A lower bound worked in full for carbonyl sulfide (OCS) with O–C–S at 120°, (4e, 4o)

The model geometry is linear, with these bond lengths in Å: C–O 1.16; C–S 1.56. From there the angle O–C–S is set to 120°. H is the Coulomb Hamiltonian of 4 electrons in the 4 natural orbitals of a ¹A′ CASSCF/cc-pVDZ solution, with 13 inner orbitals (11 a′, 2 a″) kept full.

Orbitals (Cs labels; main atomic weights):
1 (a″): π(C–O); O 2p 78%, C 2p 16%
2 (a′): in-plane π(C–O); O 2p 65%, C 2p 22%
3 (a′): in-plane π*(C–O); C 2p 46%, O 2p 31%
4 (a″): π*(C–O, C–S); C 2p 54%, O 2p 19%, non-valence 13%

With E_pq = Σ_σ a†_pσ a_qσ, and leaving out the constant energy of the nuclei and inner orbitals, H = Σ h_pq E_pq + ½ Σ (pq|rs)(E_pq E_rs − δ_qr E_ps). The integrals below, rounded to whole millihartrees (mEh), define this finite model, whose lower bounds say nothing about the continuum. Those not related to them by permutation symmetry are zero.
h₁₁ = −2377, h₂₂ = −2323, h₃₃ = −1796, h₄₄ = −1587, h₁₄ = 420, h₂₃ = −427
(11|11) = 652, (22|22) = 599, (33|33) = 576, (44|44) = 543, (11|22) = 566, (11|33) = 523, (11|44) = 554, (22|33) = 562, (22|44) = 510, (33|44) = 511
(12|12) = 27, (13|13) = 17, (14|14) = 162, (23|23) = 186, (24|24) = 22, (34|34) = 25
(11|14) = −174, (11|23) = 151, (12|13) = 12, (12|24) = −5, (12|34) = −21, (13|24) = −16, (13|34) = −4, (14|22) = −120, (14|23) = −138, (14|33) = −84, (14|44) = −90, (22|23) = 127, (23|33) = 67, (23|44) = 70, (24|34) = −4

Enclose its lowest singlet energy E by a trial state and a certificate short enough to check.

Energy bounds are rounded outwards (lower ones down, upper ones up), and floors on eigenvalues and the certificate's constant are rounded down. Gaps come from the printed energies.

The determinant Φ with occupations |2200⟩ has E₀ = 2h₁₁ + 2h₂₂ + (11|11) + (22|22) + 4(11|22) − 2(12|12) = −5939. These orthogonal functions have its spin:
E₃₂E₄₁Φ, with squared norm 4 and coupling to Φ −2(13|24) + 4(14|23) = −520
E₃₂²Φ/2, with coupling to Φ (23|23) = 186, lies −2h₂₂ + 2h₃₃ − (22|22) + (33|33) − 4(11|22) + 4(11|33) + 2(12|12) − 2(13|13) = 879 above it
E₄₁²Φ/2, with coupling to Φ (14|14) = 162
E₃₁²E₄₂²Φ/4, with coupling to Φ 0
On Φ and these, H − E₀ has the lower triangle [0; −520, 5538; 186, −510, 879; 162, −510, 0, 1257; 0, −520, 162, 186, 2286]. The coefficients 1, 0.07, −0.16, −0.1, 0.03 give E ≤ −5939 − 86.7452/1.0561 ≤ −6021.13. Full CI, which is numerically exact, gives E ≤ −6024.673, so the correlation energy E₀ − E is 85.673 mEh.

On 4 electrons, H is a sum over pairs of K = (h + h′)/3 + v, where h and h′ act on the pair's two electrons and v is their repulsion. A singlet has on average 3 singlet and 3 triplet pairs. Each costs at least K's lowest eigenvalue for its spin (the D condition). The normalized pair 11 has 2×(−2377)/3 + 652 = −932.7, and 12 has (−2377 − 2323)/3 + 566 ± 27. Here are K's blocks, as rounded lower triangles, each with a floor on its eigenvalues that was proved by exact elimination.
Singlet 11, 14, 22, 23, 33, 44: [−932.7; −48.1, −605.3; 27.0, −7.1, −949.7; 17.0, −37.0, −21.7, −625.0; 17.0, −5.7, 186.0, −106.5, −621.3; 162.0, 70.7, 22.0, −5.7, 25.0, −515.0] ≥ −1039.1
Singlet 12, 13, 24, 34: [−973.7; 20.7, −851.0; 15.0, −159.0, −771.3; −154.0, 52.0, −76.3, −591.7] ≥ −1038.4
Triplet 12, 13, 24, 34: [−1027.7; −3.3, −885.0; −25.0, 117.0, −815.3; 122.0, −60.0, −68.3, −641.7] ≥ −1065.2
Triplet 14, 23: [−929.3; −5.0, −997.0] ≥ −997.4
So E ≥ −3×1039.1 − 3×1065.2 = −6312.9, a gap of 336% of the correlation energy.

Holes give the Q condition. The full shell has the Fock elements F₁₁ = −2377 + 652 + 2×566 − 27 + 2×523 − 17 + 2×554 − 162 = 1355, F₂₂ = −2323 + 599 + 2×566 − 27 + 2×562 − 186 + 2×510 − 22 = 1317, F₃₃ = −1796 + 576 + 2×523 − 17 + 2×562 − 186 + 2×511 − 25 = 1744, F₄₄ = −1587 + 543 + 2×554 − 162 + 2×510 − 22 + 2×511 − 25 = 1897, F₁₄ = −243 and F₂₃ = 201, and the energy tr(h + F) = −1770. Its 4 holes have −F for h and the same repulsion, and form 3 singlet and 3 triplet pairs.
Singlet 11, 14, 22, 23, 33, 44: [−251.3; −131.5, −368.0; 27.0, −7.1, −279.0; 17.0, −37.0, 84.9, −272.3; 17.0, −5.7, 186.0, 0, −586.7; 162.0, −12.7, 22.0, −5.7, 25.0, −721.7] ≥ −776.1
Singlet 12, 13, 24, 34: [−297.7; 96.0, −493.0; −44.0, −159.0, −539.3; −154.0, −7.0, −1.0, −677.7] ≥ −735.2
Triplet 12, 13, 24, 34: [−351.7; 72.0, −527.0; 34.0, 117.0, −583.3; 122.0, −1.0, 7.0, −727.7] ≥ −766.3
Triplet 14, 23: [−692.0; −5.0, −644.3] ≥ −692.6
So E ≥ −1770 − 3×776.1 − 3×766.3 = −6397.2, a gap of 435%.

Subtracting squares first does better. Let γ_pq = ⟨E_pq⟩ and Γ_pq,rs = Σ_στ ⟨a†_pσ a†_qτ a_sτ a_rσ⟩ = Γ_qp,sr = Γ_rs,pq in a real state, so that ⟨H⟩ = Σ h_pq γ_pq + ½ Σ (pr|qs) Γ_pq,rs. ‖B‖² is ⟨B†B⟩ summed over any spin components, P†_pq = a†_p↑a†_q↓ + a†_q↑a†_p↓ (one term if p = q), and σ_pq = a†_p σ a_q with Pauli's matrices.
s₁ = ‖E₁₄ − 0.94E₂₃ − 0.33E₃₂ + 0.28E₄₁‖² = 0.0784γ₁₁ + 0.1089γ₂₂ + 0.8836γ₃₃ + γ₄₄ + 1.0784Γ₁₄,₄₁ + 0.9925Γ₂₃,₃₂ + 0.56Γ₁₁,₄₄ − 1.1864Γ₁₂,₄₃ − 2.0648Γ₁₃,₄₂ + 0.6204Γ₂₂,₃₃
s₂ = ‖P†₁₁ − 0.22P†₁₄ + 0.13P†₂₃ + 0.11P†₄₄‖² = 1.1427 − 1.0484γ₁₁ − 0.0169γ₂₂ − 0.0169γ₃₃ − 0.0605γ₄₄ + 0.4884γ₁₄ + 0.5Γ₁₁,₁₁ + 0.0484Γ₁₄,₁₄ + 0.0484Γ₁₄,₄₁ + 0.0169Γ₂₃,₂₃ + 0.0169Γ₂₃,₃₂ + 0.00605Γ₄₄,₄₄ − 0.44Γ₁₁,₁₄ + 0.26Γ₁₁,₂₃ + 0.11Γ₁₁,₄₄ − 0.0572Γ₁₄,₂₃ − 0.0572Γ₁₄,₃₂ − 0.0484Γ₁₄,₄₄ + 0.0286Γ₂₃,₄₄
s₃ = ‖P†₁₂ + 0.28P†₁₃ − 0.12P†₃₄‖² = 2.1856 − 1.0784γ₁₁ − γ₂₂ − 0.0928γ₃₃ − 0.0144γ₄₄ + 0.0672γ₁₄ − 0.56γ₂₃ + Γ₁₂,₁₂ + Γ₁₂,₂₁ + 0.0784Γ₁₃,₁₃ + 0.0784Γ₁₃,₃₁ + 0.0144Γ₃₄,₃₄ + 0.0144Γ₃₄,₄₃ + 0.56Γ₁₂,₁₃ + 0.56Γ₁₂,₃₁ − 0.24Γ₁₂,₃₄ − 0.24Γ₁₂,₄₃ − 0.0672Γ₁₃,₃₄ − 0.0672Γ₁₃,₄₃
s₄ = ‖P†₂₂ + 0.18P†₃₃ + 0.16P†₁₁ + 0.08P†₄₄‖² = 1.0644 − 0.0256γ₁₁ − γ₂₂ − 0.0324γ₃₃ − 0.0064γ₄₄ + 0.0128Γ₁₁,₁₁ + 0.5Γ₂₂,₂₂ + 0.0162Γ₃₃,₃₃ + 0.0032Γ₄₄,₄₄ + 0.16Γ₁₁,₂₂ + 0.0288Γ₁₁,₃₃ + 0.0128Γ₁₁,₄₄ + 0.18Γ₂₂,₃₃ + 0.08Γ₂₂,₄₄ + 0.0144Γ₃₃,₄₄
s₅ = ‖E₂₄ + 0.48E₃₄ − 0.38E₁₃ − 0.19E₂₁‖² = 0.0361γ₁₁ + 0.1444γ₃₃ + 1.2304γ₄₄ − 0.38γ₁₄ + 0.0361Γ₁₂,₂₁ + 0.1444Γ₁₃,₃₁ + Γ₂₄,₄₂ + 0.2304Γ₃₄,₄₃ + 0.1444Γ₁₁,₂₃ − 0.38Γ₁₂,₂₄ − 0.1824Γ₁₃,₂₄ − 0.76Γ₁₄,₃₂ − 0.3648Γ₁₄,₃₃ + 0.96Γ₂₄,₄₃
s₆ = ‖E₁₃ + 0.9E₃₄ − 0.62E₂₁ − 0.16E₂₄‖² = 0.3844γ₁₁ + γ₃₃ + 0.8356γ₄₄ + 0.1984γ₁₄ + 0.3844Γ₁₂,₂₁ + Γ₁₃,₃₁ + 0.0256Γ₂₄,₄₂ + 0.81Γ₃₄,₄₃ − 1.24Γ₁₁,₂₃ + 0.1984Γ₁₂,₂₄ − 1.116Γ₁₃,₂₄ − 0.32Γ₁₄,₃₂ + 1.8Γ₁₄,₃₃ − 0.288Γ₂₄,₄₃
s₇ = ‖E₁₄ + 0.23E₃₃ − 0.16E₃₂ + 0.13E₄₁‖² = 0.0169γ₁₁ + 0.0256γ₂₂ + 0.0529γ₃₃ + γ₄₄ − 0.0736γ₂₃ + 1.0169Γ₁₄,₄₁ + 0.0256Γ₂₃,₃₂ + 0.0529Γ₃₃,₃₃ + 0.26Γ₁₁,₄₄ − 0.32Γ₁₂,₄₃ − 0.0416Γ₁₃,₄₂ + 0.5198Γ₁₃,₄₃ − 0.0736Γ₂₃,₃₃
s₈ = ‖E₂₃ − 0.29E₄₄ + 0.17E₃₂ − 0.15E₄₁‖² = 0.0225γ₁₁ + 0.0289γ₂₂ + γ₃₃ + 0.0841γ₄₄ + 0.087γ₁₄ + 0.0225Γ₁₄,₄₁ + 1.0289Γ₂₃,₃₂ + 0.0841Γ₄₄,₄₄ − 0.3Γ₁₂,₄₃ − 0.051Γ₁₃,₄₂ + 0.087Γ₁₄,₄₄ + 0.34Γ₂₂,₃₃ − 0.6786Γ₂₄,₃₄
s₉ = ‖P†₁₃ − 0.26P†₁₂ + 0.11P†₃₄‖² = 2.1594 − 1.0676γ₁₁ − 0.0676γ₂₂ − 1.0121γ₃₃ − 0.0121γ₄₄ − 0.22γ₁₄ + 0.52γ₂₃ + 0.0676Γ₁₂,₁₂ + 0.0676Γ₁₂,₂₁ + Γ₁₃,₁₃ + Γ₁₃,₃₁ + 0.0121Γ₃₄,₃₄ + 0.0121Γ₃₄,₄₃ − 0.52Γ₁₂,₁₃ − 0.52Γ₁₂,₃₁ − 0.0572Γ₁₂,₃₄ − 0.0572Γ₁₂,₄₃ + 0.22Γ₁₃,₃₄ + 0.22Γ₁₃,₄₃
s₁₀ = ‖σ₃₃ + 0.47σ₂₃ + 0.37σ₂₂‖² = 0.4107γ₂₂ + 3.6627γ₃₃ + 1.0434γ₂₃ − 0.4107Γ₂₂,₂₂ − 1.1818Γ₂₃,₂₃ − 1.7009Γ₂₃,₃₂ − 3Γ₃₃,₃₃ − 1.0434Γ₂₂,₂₃ − 2.82Γ₂₃,₃₃

In ⟨H⟩ − 134s₁ − 246.9s₂ − 71.6s₃ − 148s₄ − 46s₅ − 38s₆ − 140s₇ − 133s₈ − 31.3s₉ − 13.9s₁₀, these coefficients change:
constant: −1.1427×246.9 − 2.1856×71.6 − 1.0644×148 − 2.1594×31.3 ≥ −663.75
γ₁₁: −2377 − 0.0784×134 + 1.0484×246.9 + 1.0784×71.6 + 0.0256×148 − 0.0361×46 − 0.3844×38 − 0.0169×140 − 0.0225×133 + 1.0676×31.3 ≈ −2035.86
γ₂₂: −2323 − 0.1089×134 + 0.0169×246.9 + 71.6 + 148 − 0.0256×140 − 0.0289×133 + 0.0676×31.3 − 0.4107×13.9 ≈ −2124.84
γ₃₃: −1796 − 0.8836×134 + 0.0169×246.9 + 0.0928×71.6 + 0.0324×148 − 0.1444×46 − 38 − 0.0529×140 − 133 + 1.0121×31.3 − 3.6627×13.9 ≈ −2103.07
γ₄₄: −1587 − 134 + 0.0605×246.9 + 0.0144×71.6 + 0.0064×148 − 1.2304×46 − 0.8356×38 − 140 − 0.0841×133 + 0.0121×31.3 ≈ −1943.24
γ₁₄: 840 − 0.4884×246.9 − 0.0672×71.6 + 0.38×46 − 0.1984×38 − 0.087×133 + 0.22×31.3 ≈ 719.86
γ₂₃: −854 + 0.56×71.6 + 0.0736×140 − 0.52×31.3 − 1.0434×13.9 ≈ −834.38
Γ₁₁,₁₁: 326 − 0.5×246.9 − 0.0128×148 ≈ 200.66
Γ₁₂,₁₂: 566 − 71.6 − 0.0676×31.3 ≈ 492.28
Γ₁₂,₂₁: 27 − 71.6 − 0.0361×46 − 0.3844×38 − 0.0676×31.3 ≈ −62.98
Γ₁₃,₁₃: 523 − 0.0784×71.6 − 31.3 ≈ 486.09
Γ₁₃,₃₁: 17 − 0.0784×71.6 − 0.1444×46 − 38 − 31.3 ≈ −64.56
Γ₁₄,₁₄: 554 − 0.0484×246.9 ≈ 542.05
Γ₁₄,₄₁: 162 − 1.0784×134 − 0.0484×246.9 − 1.0169×140 − 0.0225×133 ≈ −139.81
Γ₂₂,₂₂: 299.5 − 0.5×148 + 0.4107×13.9 ≈ 231.21
Γ₂₃,₂₃: 562 − 0.0169×246.9 + 1.1818×13.9 ≈ 574.25
Γ₂₃,₃₂: 186 − 0.9925×134 − 0.0169×246.9 − 0.0256×140 − 1.0289×133 + 1.7009×13.9 ≈ −67.95
Γ₂₄,₄₂: 22 − 46 − 0.0256×38 ≈ −24.97
Γ₃₃,₃₃: 288 − 0.0162×148 − 0.0529×140 + 3×13.9 ≈ 319.9
Γ₃₄,₃₄: 511 − 0.0144×71.6 − 0.0121×31.3 ≈ 509.59
Γ₃₄,₄₃: 25 − 0.0144×71.6 − 0.2304×46 − 0.81×38 − 0.0121×31.3 ≈ −17.79
Γ₄₄,₄₄: 271.5 − 0.00605×246.9 − 0.0032×148 − 0.0841×133 ≈ 258.35
Γ₁₁,₁₄: −348 + 0.44×246.9 ≈ −239.36
Γ₁₁,₂₂: 27 − 0.16×148 = 3.32
Γ₁₁,₂₃: 24 − 0.26×246.9 − 0.1444×46 + 1.24×38 ≈ 0.28
Γ₁₁,₃₃: 17 − 0.0288×148 ≈ 12.74
Γ₁₁,₄₄: 162 − 0.56×134 − 0.11×246.9 − 0.0128×148 − 0.26×140 ≈ 21.51
Γ₁₂,₁₃: 302 − 0.56×71.6 + 0.52×31.3 = 278.18
Γ₁₂,₂₄: −10 + 0.38×46 − 0.1984×38 ≈ −0.06
Γ₁₂,₃₁: 24 − 0.56×71.6 + 0.52×31.3 = 0.18
Γ₁₂,₃₄: −32 + 0.24×71.6 + 0.0572×31.3 ≈ −13.03
Γ₁₂,₄₃: −276 + 1.1864×134 + 0.24×71.6 + 0.32×140 + 0.3×133 + 0.0572×31.3 ≈ −13.35
Γ₁₃,₂₄: −42 + 0.1824×46 + 1.116×38 ≈ 8.8
Γ₁₃,₃₄: −8 + 0.0672×71.6 − 0.22×31.3 ≈ −10.07
Γ₁₃,₄₂: −276 + 2.0648×134 + 0.0416×140 + 0.051×133 ≈ 13.29
Γ₁₃,₄₃: −168 + 0.0672×71.6 − 0.5198×140 − 0.22×31.3 ≈ −242.85
Γ₁₄,₂₃: −42 + 0.0572×246.9 ≈ −27.88
Γ₁₄,₃₂: −32 + 0.0572×246.9 + 0.76×46 + 0.32×38 ≈ 29.24
Γ₁₄,₃₃: −8 + 0.3648×46 − 1.8×38 ≈ −59.62
Γ₁₄,₄₄: −180 + 0.0484×246.9 − 0.087×133 ≈ −179.62
Γ₂₂,₂₃: 254 + 1.0434×13.9 ≈ 268.5
Γ₂₂,₃₃: 186 − 0.6204×134 − 0.18×148 − 0.34×133 ≈ 31.01
Γ₂₂,₄₄: 22 − 0.08×148 = 10.16
Γ₂₃,₃₃: 134 + 0.0736×140 + 2.82×13.9 ≈ 183.5
Γ₂₃,₄₄: −8 − 0.0286×246.9 ≈ −15.06
Γ₂₄,₃₄: 140 + 0.6786×133 ≈ 230.25
Γ₂₄,₄₃: −8 − 0.96×46 + 0.288×38 ≈ −41.22
Γ₃₃,₄₄: 25 − 0.0144×148 ≈ 22.87
Sharing each, unrounded, among its equal moments gives new integrals, and a new K.
Singlet 11, 14, 22, 23, 33, 44: [−955.93; 0.42, −924.13; 3.32, −7.07, −954.14; 0.20, 0.68, −6.80, −903.00; 12.74, −42.16, 31.01, −66.91, −762.25; 21.51, 42.66, 10.16, −10.65, 22.87, −778.80] ≥ −959.75
Singlet 12, 13, 24, 34: [−957.60; 0.12, −958.11; −0.05, 11.04, −871.00; −13.19, −6.48, −44.54, −856.97] ≥ −959.78
Triplet 12, 13, 24, 34: [−831.63; −0.06, −829.00; −0.01, −2.25, −821.05; 0.16, −3.59, −3.33, −821.39] ≥ −831.64
Triplet 14, 23: [−644.50; −28.56, −767.10] ≥ −773.43
So E ≥ −663.75 − 3×959.78 − 3×831.64 = −6038.01, a gap of 16%, and with the short trial state −6038.01 ≤ E ≤ −6021.13.

What each square buys, with the weights optimized afresh each time:
square | E ≥ with those up to it | E ≥ with all but it
s₁ | −6142.8 | −6213.2
s₂ | −6131.5 | −6108.7
s₃ | −6100.7 | −6117.9
s₄ | −6082.5 | −6094.7
s₅ | −6072.7 | −6050.6
s₆ | −6069.3 | −6058.2
s₇ | −6060.4 | −6064.8
s₈ | −6051.0 | −6059.8
s₉ | −6046.4 | −6051.0
s₁₀ | −6037.9 | −6046.4

A semidefinite program over all squares of aa, a†a† and a†a (DQG) certifies −6027.39 (a gap of 3.2%, in 0.02 s). Adding T1 and T2′, the sums of two squares of cubic operators whose three-electron terms cancel, gives −6025.218 (a gap of 0.64%, in 0.04 s).